A one-dimensional cluster A₂B₂C with contact forces

The real line holds two bosons A of mass 3, two bosons B of mass 2 and one particle C of mass 3. H = Σpᵢ²/2mᵢ + Σgᵢⱼδ(xᵢ − xⱼ) over ten pairs (ħ = 1), where g(AA) = 0, g(AB) = −1, g(AC) = 0, g(BB) = −2 and g(BC) = −4. Is A₂B₂C stable, and where is the bottom E of its spectrum?

Decimal bounds, including those on the margin of stability, are rounded outwards (lower ones down, upper ones up). Percentages come from the printed bounds.

A pair of reduced mass μ has the cusp exp(−κ|x|), with κ = −μg: κ(AA) = 0 × 3/2 = 0, κ(AB) = 1 × 6/5 = 6/5, κ(AC) = 0 × 3/2 = 0, κ(BB) = 2 × 1 = 2 and κ(BC) = 4 × 6/5 = 24/5. So AB is bound at −½ × 6/5 × 1 = −3/5, B₂ is bound at −½ × 2 × 2 = −2 and BC is bound at −½ × 24/5 × 4 = −48/5.

Hall–Post: the internal kinetic energy is the sum of the pairs' relative ones with weights (mᵢ + mⱼ)/13, and each weight divides that pair's energy. That gives E ≥ −4 × (3/5)/(5/13) − 2/(4/13) − 2 × (48/5)/(5/13) = −3133/50 = −62.6600.

Barta: E is at least the least Hψ/ψ of any positive ψ. The product ψ of the ten cusps cancels every δ, and decays in each gap at the rate a = Σκ of the pairs spanning it. With vᵢ = −∂ᵢ ln ψ/mᵢ, the 16 orderings up to reflection have
ordering | a | v | Hψ/ψ = −Σ½mv² | probability
AABBC | 12/5, 24/5, 46/5, 48/5 | −4/5, −4/5, −11/5, −1/5, 16/5 | −554/25 | 0.1167
AABCB | 12/5, 24/5, 46/5, 46/5 | −4/5, −4/5, −11/5, 0, 23/5 | −698/25 | 0.1218
AACBB | 12/5, 24/5, 72/5, 46/5 | −4/5, −4/5, −16/5, 13/5, 23/5 | −226/5 | 0.0778
ABABC | 12/5, 46/5, 46/5, 48/5 | −4/5, −17/5, 0, −1/5, 16/5 | −698/25 | 0.0609
ABACB | 12/5, 46/5, 46/5, 46/5 | −4/5, −17/5, 0, 0, 23/5 | −842/25 | 0.0635
ABBAC | 12/5, 46/5, 12, 48/5 | −4/5, −17/5, −7/5, 4/5, 16/5 | −154/5 | 0.0467
ABBCA | 12/5, 46/5, 12, 12/5 | −4/5, −17/5, −7/5, 16/5, 4/5 | −154/5 | 0.1867
ABCAB | 12/5, 46/5, 46/5, 46/5 | −4/5, −17/5, 0, 0, 23/5 | −842/25 | 0.0635
ABCBA | 12/5, 46/5, 46/5, 12/5 | −4/5, −17/5, 0, 17/5, 4/5 | −626/25 | 0.1218
ACABB | 12/5, 12, 72/5, 46/5 | −4/5, −16/5, −4/5, 13/5, 23/5 | −226/5 | 0.0311
ACBAB | 12/5, 12, 46/5, 46/5 | −4/5, −16/5, 7/5, 0, 23/5 | −986/25 | 0.0487
BAABC | 46/5, 46/5, 46/5, 48/5 | −23/5, 0, 0, −1/5, 16/5 | −914/25 | 0.0159
BAACB | 46/5, 46/5, 46/5, 46/5 | −23/5, 0, 0, 0, 23/5 | −1058/25 | 0.0166
BABAC | 46/5, 46/5, 12, 48/5 | −23/5, 0, −7/5, 4/5, 16/5 | −986/25 | 0.0122
BACAB | 46/5, 46/5, 46/5, 46/5 | −23/5, 0, 0, 0, 23/5 | −1058/25 | 0.0083
BBAAC | 46/5, 72/5, 12, 48/5 | −23/5, −13/5, 4/5, 4/5, 16/5 | −226/5 | 0.0078
The least value, in AACBB, ACABB and BBAAC, proves E ≥ −226/5 = −45.2000. The probabilities go as 1/Πa, halved for ABCBA and BACAB with no separate mirror image, and averaging with their unrounded values gives E ≤ −31.5146.

The v need not be a gradient. Squaring ∂ᵢ + mᵢvᵢ proves E ≥ −max Σ½mv² whenever the separation speeds of two neighbours, before and after their exchange, add up to at least −2g: 0 for AA, 2 for AB, 0 for AC, 4 for BB and 8 for BC. The optimum rounds to this, with v reversed and negated in mirror images.
ordering | v | Σ½mv²
AABBC | −1.14, −1.14, −2.26, −0.26, 3.97 | 32.71535
AABCB | −1.12, −1.12, −2.54, 0.85, 4.62 | 32.64295
AACBB | −0.81, −0.81, −2.52, 2.09, 4.09 | 32.5901
ABABC | −1.38, −3.1, 0.02, −0.34, 3.65 | 32.56655
ABACB | −1.35, −3.23, 0.19, 0.38, 4.39 | 32.7095
ABBAC | −1.44, −3.21, −1.21, 1.15, 3.24 | 32.60875
ABBCA | −1.49, −3.19, −1.19, 3.24, 1.15 | 32.6525
ABCAB | −1.31, −3.36, 0.45, 0.26, 4.29 | 32.673
ABCBA | −1.54, −3.57, 0, 3.57, 1.54 | 32.6046
ACABB | −0.84, −2.5, −0.79, 2.11, 4.11 | 32.71375
ACBAB | −0.99, −2.92, 1.27, 0.37, 4.07 | 32.6429
BAABC | −3.93, −0.21, −0.21, −0.46, 3.35 | 32.62255
BAACB | −3.93, −0.05, −0.05, −0.04, 4.15 | 32.6773
BABAC | −4.1, −0.33, −1.27, 0.98, 2.91 | 32.729
BACAB | −4.04, 0.01, 0, −0.01, 4.04 | 32.6435
BBAAC | −4.11, −2.11, 0.83, 0.83, 2.49 | 32.71105
In ABBCA, for instance, AB has −1.7 + 3.7 = 2 with BABCA, BB has 2 × 2 = 4, BC has 4.43 + 3.57 = 8 with ABCBA and CA has −2.09 + 2.09 = 0 with ABBAC. Hence E ≥ −32.729.

For an upper bound, let the rate in a gap depend freely on the two groups that it separates: a = 3.5 for A–AB₂C, 8.8 for B–A₂BC, 10.7 for C–A₂B₂, 6 for A₂–B₂C, 10.1 for AB–ABC, 12.6 for AC–AB₂, 13.5 for B₂–A₂C and 10.4 for BC–A₂B.
ordering | probability | v | Σ½mv² | contacts Σga
AABBC | 0.0981 | −7/6, −5/6, −2.2, −0.15, 107/30 | 27.03 | −6 − 20.8 − 42.8 = −69.6
AABCB | 0.1193 | −7/6, −5/6, −2.2, 8/15, 4.4 | 27.71 | −6 − 41.6 − 35.2 = −82.8
AACBB | 0.0919 | −7/6, −5/6, −2.5, 2.35, 4.4 | 37.34 | −54 − 17.6 = −71.6
ABABC | 0.0583 | −7/6, −3.3, −0.1, −0.15, 107/30 | 32.05 | −3.5 − 10.1 − 10.4 − 42.8 = −66.8
ABACB | 0.0709 | −7/6, −3.3, −0.1, 8/15, 4.4 | 32.73 | −3.5 − 10.1 − 35.2 = −48.8
ABBAC | 0.0481 | −7/6, −3.3, −1.25, 19/30, 107/30 | 34.18 | −3.5 − 20.2 − 12.6 = −36.3
ABBCA | 0.1471 | −7/6, −3.3, −1.25, 91/30, 7/6 | 30.34 | −3.5 − 20.2 − 50.4 = −74.1
ABCAB | 0.0730 | −7/6, −3.3, 0, 13/30, 4.4 | 32.57 | −3.5 − 40.4 − 8.8 = −52.7
ABCBA | 0.0917 | −7/6, −3.3, 0, 3.3, 7/6 | 25.86 | −3.5 − 40.4 − 40.4 − 3.5 = −87.8
ACABB | 0.0438 | −7/6, −91/30, −0.3, 2.35, 4.4 | 40.86 | −13.5 − 17.6 = −31.1
ACBAB | 0.0585 | −7/6, −91/30, 1.25, 13/30, 4.4 | 37.05 | −50.4 − 10.1 − 8.8 = −69.3
BAABC | 0.0232 | −4.4, −13/30, −0.1, −0.15, 107/30 | 38.76 | −8.8 − 10.4 − 42.8 = −62
BAACB | 0.0282 | −4.4, −13/30, −0.1, 8/15, 4.4 | 39.44 | −8.8 − 35.2 = −44
BABAC | 0.0191 | −4.4, −13/30, −1.25, 19/30, 107/30 | 40.89 | −8.8 − 10.1 − 12.6 = −31.5
BACAB | 0.0145 | −4.4, −13/30, 0, 13/30, 4.4 | 39.28 | −8.8 − 8.8 = −17.6
BBAAC | 0.0143 | −4.4, −2.35, 0.3, 19/30, 107/30 | 44.70 | −17.6 − 13.5 = −31.1
The unrounded entries give E ≤ −32.1898, and sums of 3, 8 and 24 such functions, with identical particles told apart and then symmetrized, give −32.2605, −32.3234 and −32.3603 (3.7 s).

Against E ≤ −32.3603, relative gaps are 94% for Hall–Post, 40% for Barta and 0.90% for the unrounded v, whose bound is −32.6507 (40 ms). Uncertified, the optimum's multipliers (and the trial state) give probability 0.126 (0.139) to ABBCA, 0.112 (0.116) to AABCB and 0.107 (0.095) to AACBB, the trial state's three likeliest orderings, while ⟨δ⟩ is 1.66 (1.75) for AA, 2.66 (2.55) for AB, 2.30 (2.41) for AC, 4.27 (4.28) for BB and 5.77 (5.75) for BC.

The same bound on the fragments gives thresholds of at least −29.5486 for A + AB₂C, at least −26.5766 for A₂ + B₂C, at least −11.4560 for B + A₂BC, at least −11.0962 for AB + ABC, at least −10.9334 for BC + A₂B, at least −6.4629 for C + A₂B₂, at least −4.1055 for AC + AB₂ and −2 for B₂ + A₂C. So A₂B₂C is stable, by at least 2.8117, or about 8.7% of |E|.